A sum of squares for the Hubbard model on an infinite chain of corner-sharing squares

The operator cᵢσ removes an electron of spin σ, with nᵢσ = c†ᵢσcᵢσ and nᵢ = nᵢ↑ + nᵢ↓. Summing over both spins, over sites 1, 2 and 3 and over the bonds 1–2, 1–3, 2–4, 3–4, h = −Σ t(c†ᵢσcⱼσ + h.c.) + Σ U nᵢ↑nᵢ↓ + Σ ε nᵢ. The number of particles is free. H is the sum of h over all shifts of the site numbers by multiples of 3. Enclose the ground-state energy per cell, e₀, for
  t = 2 on 1–2, 1–3 and 1 elsewhere; U = 4; ε = 0

Bounds are rounded outwards (lower ones down, upper ones up). Percentages come from the rounded numbers as printed.

The aim is to write the energy as a constant plus squares A†A, whose means cannot be negative. H is unchanged by complex conjugation, ↑ ↔ ↓ and shifts. Average the ground state over the group that these generate, and write ≃ between operators that then have equal means. Then h ≃ −8c†₁↑c₂↑ − 8c†₁↑c₃↑ − 4c†₂↑c₄↑ − 4c†₃↑c₄↑ + 4n₁↑n₁↓ + 4n₂↑n₂↓ + 4n₃↑n₃↓. Take
  A₁ = 4c₂↑ + 4c₃↑ − 13c₄↑ + 7c₅↑ + 8c₆↑ − 4n₄↓c₄↑ − 2n₅↓c₅↑
    A₁†A₁ = 16n₂↑ + 16n₃↑ + 169n₄↑ + 49n₅↑ + 64n₆↑ + 120n₄↑n₄↓ − 24n₅↑n₅↓ + (16c†₂↑c₃↑ − 52c†₂↑c₄↑ + 28c†₂↑c₅↑ + 32c†₂↑c₆↑ − 52c†₃↑c₄↑ + 28c†₃↑c₅↑ + 32c†₃↑c₆↑ − 91c†₄↑c₅↑ − 104c†₄↑c₆↑ + 56c†₅↑c₆↑ − 16n₄↓c†₂↑c₄↑ − 16n₄↓c†₃↑c₄↑ − 28n₄↓c†₄↑c₅↑ − 32n₄↓c†₄↑c₆↑ − 8n₅↓c†₂↑c₅↑ − 8n₅↓c†₃↑c₅↑ + 26n₅↓c†₄↑c₅↑ − 16n₅↓c†₅↑c₆↑ + 8n₄↓n₅↓c†₄↑c₅↑ + h.c.) ≃ 169n₁↑ + 65n₂↑ + 80n₃↑ − 182c†₁↑c₂↑ − 208c†₁↑c₃↑ + 144c†₂↑c₃↑ − 104c†₂↑c₄↑ + 56c†₂↑c₅↑ + 64c†₂↑c₆↑ − 104c†₃↑c₄↑ + 56c†₃↑c₅↑ + 64c†₃↑c₆↑ + 120n₁↑n₁↓ − 24n₂↑n₂↓ − 56n₁↑c†₁↓c₂↓ − 64n₁↑c†₁↓c₃↓ + 52n₂↑c†₁↓c₂↓ − 32n₂↑c†₂↓c₃↓ − 32n₄↑c†₂↓c₄↓ − 32n₄↑c†₃↓c₄↓ − 16n₅↑c†₂↓c₅↓ − 16n₅↑c†₃↓c₅↓ + 16n₁↑n₂↑c†₁↓c₂↓
  A₂ = 4c†₂↑ + 4c†₃↑ + 11c†₄↑ + 7c†₅↑ + 8c†₆↑ − 4n₄↓c†₄↑ − 2n₅↓c†₅↑
    A₂†A₂ = 266 − 16n₂↑ − 16n₃↑ − 121n₄↑ − 72n₄↓ − 49n₅↑ − 24n₅↓ − 64n₆↑ + 72n₄↑n₄↓ + 24n₅↑n₅↓ − (16c†₂↑c₃↑ + 44c†₂↑c₄↑ + 28c†₂↑c₅↑ + 32c†₂↑c₆↑ + 44c†₃↑c₄↑ + 28c†₃↑c₅↑ + 32c†₃↑c₆↑ + 77c†₄↑c₅↑ + 88c†₄↑c₆↑ + 56c†₅↑c₆↑ − 16n₄↓c†₂↑c₄↑ − 16n₄↓c†₃↑c₄↑ − 28n₄↓c†₄↑c₅↑ − 32n₄↓c†₄↑c₆↑ − 8n₅↓c†₂↑c₅↑ − 8n₅↓c†₃↑c₅↑ − 22n₅↓c†₄↑c₅↑ − 16n₅↓c†₅↑c₆↑ + 8n₄↓n₅↓c†₄↑c₅↑ + h.c.) ≃ 266 − 193n₁↑ − 89n₂↑ − 80n₃↑ − 154c†₁↑c₂↑ − 176c†₁↑c₃↑ − 144c†₂↑c₃↑ − 88c†₂↑c₄↑ − 56c†₂↑c₅↑ − 64c†₂↑c₆↑ − 88c†₃↑c₄↑ − 56c†₃↑c₅↑ − 64c†₃↑c₆↑ + 72n₁↑n₁↓ + 24n₂↑n₂↓ + 56n₁↑c†₁↓c₂↓ + 64n₁↑c†₁↓c₃↓ + 44n₂↑c†₁↓c₂↓ + 32n₂↑c†₂↓c₃↓ + 32n₄↑c†₂↓c₄↓ + 32n₄↑c†₃↓c₄↓ + 16n₅↑c†₂↓c₅↓ + 16n₅↑c†₃↓c₅↓ − 16n₁↑n₂↑c†₁↓c₂↓
  A₃ = n₂↓ − c†₂↓c₁↓ + 2n₂↑n₂↓
    A₃†A₃ = n₁↓ + n₂↓ − n₁↓n₂↓ + 8n₂↑n₂↓ − (c†₁↓c₂↓ + 2n₂↑c†₁↓c₂↓ + h.c.) ≃ n₁↑ + n₂↑ − 2c†₁↑c₂↑ − n₁↑n₂↑ + 8n₂↑n₂↓ − 4n₂↑c†₁↓c₂↓
Let W = A₁†A₁ + A₂†A₂ + 24A₃†A₃, and compare it with the energy term by term:
operator | coefficient in W | in 48h
c†₁↑c₂↑ | −182 − 154 + 24·(−2) = −384 | −384
c†₁↑c₃↑ | −208 − 176 = −384 | −384
c†₂↑c₄↑ | −104 − 88 = −192 | −192
c†₃↑c₄↑ | −104 − 88 = −192 | −192
n₁↑n₁↓ | 120 + 72 = 192 | 192
n₂↑n₂↓ | −24 + 24 + 24·8 = 192 | 192
n₃↑n₃↓ | 0 | 192
n₂↑ | 65 − 89 + 24 = 0 | 0
c†₂↑c₃↑ | 144 − 144 = 0 | 0
c†₂↑c₅↑ | 56 − 56 = 0 | 0
c†₂↑c₆↑ | 64 − 64 = 0 | 0
n₄↑c†₂↓c₄↓ | −32 + 32 = 0 | 0
n₅↑c†₂↓c₅↓ | −16 + 16 = 0 | 0
n₃↑ | 80 − 80 = 0 | 0
c†₃↑c₅↑ | 56 − 56 = 0 | 0
c†₃↑c₆↑ | 64 − 64 = 0 | 0
n₄↑c†₃↓c₄↓ | −32 + 32 = 0 | 0
n₅↑c†₃↓c₅↓ | −16 + 16 = 0 | 0
n₁↑ | 169 − 193 + 24 = 0 | 0
n₂↑c†₁↓c₂↓ | 52 + 44 + 24·(−4) = 0 | 0
n₁↑c†₁↓c₂↓ | −56 + 56 = 0 | 0
n₁↑c†₁↓c₃↓ | −64 + 64 = 0 | 0
n₂↑c†₂↓c₃↓ | −32 + 32 = 0 | 0
n₁↑n₂↑c†₁↓c₂↓ | 16 − 16 = 0 | 0
n₁↑n₂↑ | 24·(−1) = −24 | 0
1 | 266 | 0
So 48h ≃ W − 266 + 24n₁↑n₂↑ + 192n₃↑n₃↓. As ⟨W⟩ ≥ 0 and products of n's have means in [0, 1] and the other terms in [−½, ½], e₀ ≥ −133/24 ≥ −5.5417.

For an upper bound, take the state (unnormalized; a ket lists its sites' occupations 0, ↑, ↓ or 2, and its own creation operators stand in the order of those sites, ↑ before ↓), repeated every three sites:
  2|200⟩ + 2|↑↓0⟩ + 2|↑0↓⟩ − 2|↓↑0⟩ − 2|↓0↑⟩ + |020⟩ + 2|0↑↓⟩ − 2|0↓↑⟩ + |002⟩ on sites 1, 2 and 3, with ⟨c†₁↑c₂↑⟩ = ⟨c†₁↓c₂↓⟩ = ⟨c†₁↑c₃↑⟩ = ⟨c†₁↓c₃↓⟩ = 1/3, ⟨n₁↑n₁↓⟩ = 2/15, ⟨n₂↑n₂↓⟩ = ⟨n₃↑n₃↓⟩ = 1/30
The blocks are created one after another. Between two of them, hopping has mean 0, and densities are independent. This gives −16·(1/3) = −16/3 from the hopping and 4·(2/15) + 8·(1/30) = 4/5 from the interaction. So ⟨h⟩ = −68/15 ≤ −4.5333.

Hence −5.5417 ≤ e₀ ≤ −4.5333, a gap of 19% of the energy that the trial state gains by hopping (5.333). A ring of 6 sites gives −4.607 (uncertified).